Lower bounds from smaller clusters, for ⁹Be π⁻ μ⁻ μ⁻

Four point charges move in continuous three-dimensional space, with H = Σ pᵢ²/2mᵢ + Σᵢ<ⱼ qᵢqⱼ/rᵢⱼ and ħ = 1. Particles 1 to 4 are ⁹Be, π⁻, μ⁻, μ⁻, with charges +4, −1, −1, −1 and masses 79.43, 1.321, 1, 1 in muon masses, so that energies are in muonic hartree. Only Coulomb forces act, and nothing decays. E is the bottom of the spectrum, at zero total momentum, with identical particles symmetric in space. Labels such as 12 name groups of particles. Bound E by splitting H.

Bounds are rounded outwards (lower ones down, upper ones up). Gaps, and percentages of them, come from the printed numbers.

If H is split into pieces, E is at least the sum of their ground energies. An attraction −g/r with kinetic energy νk²/2, where the momentum k is conjugate to the separation, has the ground energy −g²/(2ν). An isolated pair has ν = 1/mᵢ + 1/mⱼ:
attracting pairs | g | ν | energy alone
12 | 4 | 1/79.43 + 1/1.321 | −10.40
13, 14 | 4 | 1/79.43 + 1 | −7.901

Drop the repulsions (23, 24, 34) and divide each particle's kinetic energy equally among its attractions. Rounded down, the pairs get ν₁₂ = 0.7611; ν₁₃ = ν₁₄ = 1.004, so E ≥ −½[16/0.7611 + 2 × 16/1.004] ≥ −26.448. Tuning the shares was found to gain under 1%.

At zero total momentum p₁ can be eliminated, and any combination Σcₙpₙ with cⱼ − cᵢ = 1 (and c₁ = 0) is conjugate to the separation of i and j. A semidefinite program picks
k₁₂ = p₂ + 0.009p₃ + 0.009p₄, ν₁₂ = 0.769
k₁₃ = 0.005p₂ + p₃ + 0.006p₄, ν₁₃ = 1.011
k₁₄ = 0.005p₂ + 0.006p₃ + p₄, ν₁₄ = 1.011
To three decimals, Σνk² is 0.769p₂² + 1.011p₃² + 1.011p₄² + 0.024p₂·p₃ + 0.024p₂·p₄ + 0.024p₃·p₄, and twice the kinetic energy is 0.77p₂² + 1.013p₃² + 1.013p₄² + 0.025p₂·p₃ + 0.025p₂·p₄ + 0.025p₃·p₄. Unrounded, the latter minus the former is positive semidefinite. So E ≥ −½[16/0.769 + 2 × 16/1.011] ≥ −26.230.

A triple can also keep part of a repulsion. Each takes a positive part of the kinetic form, which fixes its three ν (rounded here, with their shares of the isolated values; the rest of each is spent in triples that lack that pair). Its energy is at least inf (hφ)/φ for its Hamiltonian h and any φ > 0 (Barta). Here log φ is a polynomial of 255 terms in compactified distances, and Bernstein expansions verify the infimum. With optimized shares:
123 (and likewise 124): potential −2/r₁₂ − 2.12/r₁₃ + 1/r₂₃, with ν₁₂ = 0.3846 (50%), ν₁₃ = 0.5217 (52%), ν₂₃ = 0.8315 (47%). Its pair 12 alone would have −5.200, and the triple is above −7.0059.
134: potential −1.88/r₁₃ − 1.88/r₁₄ + 1/r₃₄, with ν₁₃ = 0.4898 (48%), ν₁₄ = 0.4898 (48%), ν₃₄ = 0.8881 (44%). Its pair 13 alone would have −3.608, and the triple is above −5.1212.
So E ≥ −2 × 7.0059 − 5.1212 ≥ −19.133.

From above, 200 correlated Gaussians give E ≤ −19.007, in ball arithmetic. Relative to that energy:
pieces | E ≥ | gap | seconds
pairs, equal shares | −26.448 | 39% | –
pairs, mixed momenta | −26.230 | 38% | 0.02
triples | −19.133 | 0.66% | 37
Thus −19.133 ≤ E ≤ −19.007, from the row for triples. Triples close 98% of the gap that pairs leave.

The rest is uncertified. The triples' own trial energies add up to −19.092, so up to about 33% of their gap comes from bounding them, and the rest from the splitting. With the repulsions dropped, the best triples would give about −26.2. In the Gaussian state the repulsion is 4.44 (23, 24) and 1.85 (34), or 87% of the pairs' gap of 7.223. Each triple's mean in that state exceeds its bound. The last column is the loss, relative to |E|, of the best splitting without that triple and its copies.
triple | mean | excess, over all copies | loss without it
123 (×2) | −6.9643 | 0.0832 | 25%
134 | −5.0787 | 0.0425 | 10%

The relaxations' optimal ⟨1/r⟩, beside the Gaussian state's:
pairs | coupling | pairs' optimum | triples' optimum | Gaussians
12 | −4 | 5.20 | 4.7 | 4.70
13, 14 | −4 | 3.96 | 3.2 | 3.19
23, 24 | +1 | dropped | 2.2 | 2.22
34 | +1 | dropped | 1.8 | 1.85